Particular solutions in a convex heptagon

The vertices are A(0, 0), B(2, 0), C(5, 2), D(5, 4), E(2, 4), F(1, 3) and G(0, 1), anticlockwise. Enclose the lowest eigenvalues of the continuum −∇² with hard walls.

Bounds are rounded outwards (lower ones down, upper ones up), and the relative error ε is rounded up.

In polar coordinates about a corner, with θ = 0 on the next side and continuous across the polygon, write [ν] = J_ν(1.23r) sin νθ. If ν is a multiple of 180°/angle, this vanishes on both adjacent sides. The sum u of the terms below solves −∇²u = 1.23²u exactly, and is fitted to be small on the walls. Every fit starts from an accurate finite-element estimate of the level.

corner | angle | terms | r, θ at (2.5, 2) | value there
A | 90° | −5.66[2] − 1[4] | 3.202, 38.7° | −2.210
B | 146.31° | 1.44[1.230] + 0.7[2.461] − 0.19[3.691] | 2.062, 42.3° | 0.819
C | 123.69° | 1.04[1.455] + 1.12[2.911] | 2.500, 90.0° | −0.020
D | 90° | 0.8[2] + 4.07[4] | 3.202, 38.7° | 0.770
E | 135° | 1.38[4/3] − 0.5[8/3] | 2.062, 59.0° | 0.658
F | 161.57° | 2.34[1.114] + 2.26[2.228] + 1.07[3.342] | 1.803, 82.9° | 1.119
G | 153.43° | −0.44[1.173] − 1.85[2.346] − 6.18[3.519] | 2.693, 111.8° | −0.133

side | u at its midpoint, corner by corner | proved bound on its size along the side
AB | −0.1463 − 0.2437 − 0.3626 + 1.3958 − 0.6492 = −0.0060 | 0.0071
BC | −0.9838 − 0.9582 + 0.1202 − 0.2543 + 2.0670 = −0.0091 | 0.011
CD | 1.3227 − 0.1048 + 0.2555 − 0.6731 − 0.8008 = −0.0005 | 0.0071
DE | 1.8063 − 0.2641 + 0.7463 − 0.2549 − 2.0377 = −0.0041 | 0.0050
EF | −0.2727 + 0.0492 − 0.2032 + 0.7816 − 0.3552 = −0.0003 | 0.0074
FG | −1.1368 + 0.3043 − 0.4798 + 1.2677 + 0.0391 = −0.0055 | 0.015
GA | 0.0703 − 0.0920 − 0.1147 − 0.2051 + 0.3413 = −0.0002 | 0.013

On the disc of radius 1.35 about (2.5, 2), the angular mean of u is 1.003 J₀(1.23r), whose square integrates to 1.003²π×1.35²(J₀² + J₁²), with J₀ = 0.421 and J₁ = 0.575 at the rim. So ‖u‖ ≥ 1.71. Then ε = (wall maximum)√area/‖u‖ ≤ 0.015√14.5/1.71 ≤ 0.034, and Moler–Payne puts a level between 1.23²/(1 ± ε), in [1.46, 1.57]. It is λ₁, since finite elements prove λ₂ ≥ 2.80. Longer sums, with the wavenumber refitted, give:

terms | relative error ε | lower | upper | time
24 | 0.0036 | 1.499 | 1.511 | 0.3 s
32 | 0.00014 | 1.50516 | 1.50559 | 0.3 s
40 | 2.2×10⁻⁵ | 1.505344 | 1.505411 | 0.3 s
48 | 2.7×10⁻⁶ | 1.5053735 | 1.5053817 | 0.4 s

With one corner left out and all 40 terms placed at the others, ε is 0.021 without B (ν = 1.230), 0.019 without E (ν = 4/3), 0.018 without F (ν = 1.114), 0.012 without C (ν = 1.455), 0.0079 without G (ν = 1.173), 3.6×10⁻⁵ without A (ν = 2) and 1.3×10⁻⁵ without D (ν = 2).

Higher levels are enclosed in the same way, and numbered by finite-element bounds on their neighbours.

level | the one before ≤ | the next ≥ | ε, 48 terms | enclosure
2 | 1.51 | 4.32 | 9.0×10⁻⁶ | 2.830987 to 2.831039
3 | 2.84 | 4.91 | 1.6×10⁻⁵ | 4.37240 to 4.37255
4 | 4.38 | 6.42 | 1.4×10⁻⁵ | 4.98350 to 4.98365